A particle in a polyiamond of eleven triangles

▲A ▼B ▲C ▼D ▲E
▼F ▲G ▼H ▲I ··
▲J ▼K ·· ·· ··

These equilateral triangles of side 1 are joined along their common edges. Bound the lowest eigenvalue λ₁ of the continuum −∇² with hard walls. Then enclose the next levels.

Bounds are rounded outwards (lower ones down, upper ones up), and the tabulated levels μ are rounded down. Gaps and ratios come from the printed bounds.

The area is 11√3/4, so Faber–Krahn gives λ₁ ≥ 3.814. Along the three lattice directions, chord lengths ℓ are at most (3, 3, 2) in C; (3, 2, 2) in A, B, G and H; (2, 2, 2) in F. Each chord costs at least π²/ℓ², |∇ψ|² is 2/3 of the three squared derivatives' sum, and no triangle, listed or not, has a smaller Σ1/ℓ² than the first, so λ₁ ≥ (2π²/3)(1/9 + 1/9 + 1/4) ≥ 3.107.

Crouzeix–Raviart functions are linear on each triangle and match only at edge midpoints. Their lowest level μ obeys μu = 16u − 4s, where s sums u over the other edges of an edge's two triangles. By Collatz–Wielandt, the largest s/u for any positive u on the 11 inner edges bounds μ from below:

edge | u | s | s/u ≤
AB | 22 | 22 + 43 = 65 | 2.955
AF | 22 | 22 + 43 = 65 | 2.955
BC | 43 | 22 + 41 + 65 = 128 | 2.977
CD | 41 | 43 + 65 + 14 = 122 | 2.976
CH | 65 | 43 + 41 + 65 + 44 = 193 | 2.970
DE | 14 | 41 | 2.929
FG | 43 | 22 + 65 + 41 = 128 | 2.977
GH | 65 | 65 + 43 + 41 + 44 = 193 | 2.970
GK | 41 | 43 + 65 + 14 = 122 | 2.976
HI | 44 | 65 + 65 = 130 | 2.955
JK | 14 | 41 | 2.929

So μ ≥ 16 − 4×128/43 = 176/43, from BC and FG. Liu's bound 1/λ₁ ≤ 1/μ + (0.1893h)² allows for what such functions miss on triangles of side h. With h = 1 it gives λ₁ ≥ 3.569. From above, take a continuous piecewise linear ψ with these values on the lattice with h = 1/2, where dots lie on the wall:

     ·   ·   ·   ·   ·
   ·  11  14   8   2   ·
 ·  11  20  16   ·   ·   ·
   ·  14  16   8   ·
     ·   8   ·   ·   ·
   ·   2   ·
 ·   ·   ·

With Σψ² = 1746 and Σψψ′ = 3541 over neighbouring pairs, λ₁ ≤ 32(5238 − 3541)/(5238 + 3541) ≤ 6.186. On finer meshes, the same two methods give:

h | edges | μ | lower | upper | gap/upper | time
1/2 | 55 | 4.922 | 4.714 | 6.181 | 24% | 6 ms
1/4 | 242 | 5.2076 | 5.147 | 5.617 | 8.4% | 10 ms
1/8 | 1012 | 5.310 | 5.294 | 5.453 | 2.9% | 20 ms
1/16 | 4136 | 5.347 | 5.343 | 5.400 | 1.1% | 0.2 s (also bounding λ₂ to λ₉)

The finest mesh also proves λ₂ ≥ ρ = 12. For a normalized trial state u of energy Λ < ρ and a field σ with div σ = −Λu, let η² = ∫|σ − ∇u|². Lehmann–Goerisch gives 1/λ₁ ≤ 1/Λ + ρη²/(Λ²(ρ − Λ)).

degree | triangles | η² | lower | upper Λ | gap/upper | time
2 | 44 | 0.093 | 5.27 | 5.441 | 3.1% | 7 ms
4 | 44 | 0.021 | 5.347 | 5.385 | 0.71% | 10 ms
2 | 112, graded | 0.0182 | 5.355 | 5.3885 | 0.62% | 10 ms
4 | 180, graded | 0.000104 | 5.37147 | 5.371665 | 0.0036% | 20 ms

With λ₆ ≥ 24.8 and five trial states of degree 4, the matrix form of the same bound gives:

level | Liu, h = 1/16 | lower | upper | upper over λ₁'s
2 | 12.00 | 12.0884 | 12.0895 | 2.25
3 | 13.60 | 13.6862 | 13.6873 | 2.55
4 | 17.97 | 18.0673 | 18.0683 | 3.36
5 | 21.09 | 21.2107 | 21.2136 | 3.95